Lower bounds from smaller clusters, for charges (+1, +4, −2, −3) of masses (10, 1, 1, 1)

Four point charges move in continuous three-dimensional space, with H = Σ pᵢ²/2mᵢ + Σᵢ<ⱼ qᵢqⱼ/rᵢⱼ and ħ = 1. Particles 1 to 4 have charges +1, +4, −2, −3 and masses 10, 1, 1, 1. E is the bottom of the spectrum, at zero total momentum. Labels such as 13 name groups of particles. Bound E by splitting H.

Bounds are rounded outwards (lower ones down, upper ones up). Gaps, and percentages of them, come from the printed numbers.

If H is split into pieces, E is at least the sum of their ground energies. An attraction −g/r with kinetic energy νk²/2, where the momentum k is conjugate to the separation, has the ground energy −g²/(2ν). An isolated pair has ν = 1/mᵢ + 1/mⱼ:
attracting pairs | g | ν | energy alone
13 | 2 | 1.1 | −20/11
14 | 3 | 1.1 | −45/11
23 | 8 | 2 | −16
24 | 12 | 2 | −36

Drop the repulsions (12, 34) and divide each particle's kinetic energy equally among its attractions. Rounded down, the pairs get ν₁₃ = ν₁₄ = 0.55; ν₂₃ = ν₂₄ = 1, so E ≥ −½[4/0.55 + 9/0.55 + 64/1 + 144/1] ≥ −115.82. Better, particle 1 gives 0.46 to 13 and 0.54 to 14; 2 gives 0.19 to 23 and 0.81 to 24; 3 gives 0.2 to 13 and 0.8 to 23; 4 gives 0.32 to 14 and 0.68 to 24. Then ν₁₃ = 0.246; ν₁₄ = 0.374; ν₂₃ = 0.99; ν₂₄ = 1.49, and E ≥ −½[4/0.246 + 9/0.374 + 64/0.99 + 144/1.49] ≥ −100.81.

At zero total momentum p₁ can be eliminated, and any combination Σcₙpₙ with cⱼ − cᵢ = 1 (and c₁ = 0) is conjugate to the separation of i and j. A semidefinite program picks
k₁₃ = 0.45p₂ + p₃ + 0.369p₄, ν₁₃ = 0.408
k₁₄ = 0.665p₂ + 0.449p₃ + p₄, ν₁₄ = 0.555
k₂₃ = −0.416p₂ + 0.584p₃ − 0.188p₄, ν₂₃ = 1.587
k₂₄ = −0.517p₂ − 0.141p₃ + 0.483p₄, ν₂₄ = 1.851
To three decimals, Σνk² is 1.097p₂² + 1.098p₃² + 1.098p₄² + 0.197p₂·p₃ + 0.197p₂·p₄ + 0.199p₃·p₄, and twice the kinetic energy is 1.1p₂² + 1.1p₃² + 1.1p₄² + 0.2p₂·p₃ + 0.2p₂·p₄ + 0.2p₃·p₄. Unrounded, the latter minus the former is positive semidefinite. So E ≥ −½[4/0.408 + 9/0.555 + 64/1.587 + 144/1.851] ≥ −72.08.

A triple can also keep part of a repulsion. Each takes a positive part of the kinetic form, which fixes its three ν (rounded here, with their shares of the isolated values; the rest of each is spent in triples that lack that pair). Its energy is at least inf (hφ)/φ for its Hamiltonian h and any φ > 0 (Barta). Here log φ is a polynomial of 255 terms in compactified distances, and Bernstein expansions verify the infimum. With optimized shares:
234: potential −6.96/r₂₃ − 7.2/r₂₄ + 6/r₃₄, with ν₂₃ = 1.520 (76%), ν₂₄ = 1.179 (59%), ν₃₄ = 0.897 (45%). Its pair 24 alone would have −21.98, and the triple is above −23.231.
123: potential −2/r₁₃ − 1.04/r₂₃ + 0.92/r₁₂, with ν₁₃ = 0.8664 (79%), ν₂₃ = 0.4539 (23%), ν₁₂ = 0.1313 (12%). Its pair 13 alone would have −2.308, and the triple is above −2.659.
124: potential −3/r₁₄ − 4.8/r₂₄ + 3.08/r₁₂, with ν₁₄ = 0.6865 (62%), ν₂₄ = 0.8205 (41%), ν₁₂ = 0.1044 (9.5%). Its pair 24 alone would have −14.04, and the triple is above −14.094.
No attraction goes to 134. So E ≥ −23.231 − 2.659 − 14.094 ≥ −39.99.

From above, 200 correlated Gaussians give E ≤ −39.09, in ball arithmetic. Relative to that energy:
pieces | E ≥ | gap | seconds
pairs, equal shares | −115.82 | 196% | –
pairs, tuned shares | −100.81 | 158% | –
pairs, mixed momenta | −72.08 | 84% | 0.08
triples | −39.99 | 2.3% | 91
Thus −39.99 ≤ E ≤ −39.09, from the row for triples. Triples close 97% of the gap that pairs leave.

The rest is uncertified. The triples' own trial energies add up to −39.84, so up to about 17% of their gap comes from bounding them, and the rest from the splitting. With the repulsions dropped, the best triples would give about −70.5. In the Gaussian state the repulsion is 5.24 (12) and 10.2 (34), or 47% of the pairs' gap of 32.99. Each triple's mean in that state exceeds its bound. The last column is the loss, relative to |E|, of the best splitting without that triple and its copies.
triple | mean | excess, over all copies | loss without it
234 | −22.882 | 0.349 | 40%
123 | −2.450 | 0.209 | 3.4%
124 | −13.762 | 0.332 | 15%

The relaxations' optimal ⟨1/r⟩, beside the Gaussian state's:
pairs | coupling | pairs' optimum | triples' optimum | Gaussians
12 | +4 | dropped | 1.5 | 1.31
13 | −2 | 4.90 | 2.1 | 1.77
14 | −3 | 5.41 | 1.9 | 1.36
23 | −8 | 5.04 | 2.3 | 2.01
24 | −12 | 6.48 | 5.7 | 5.83
34 | +6 | dropped | 1.8 | 1.70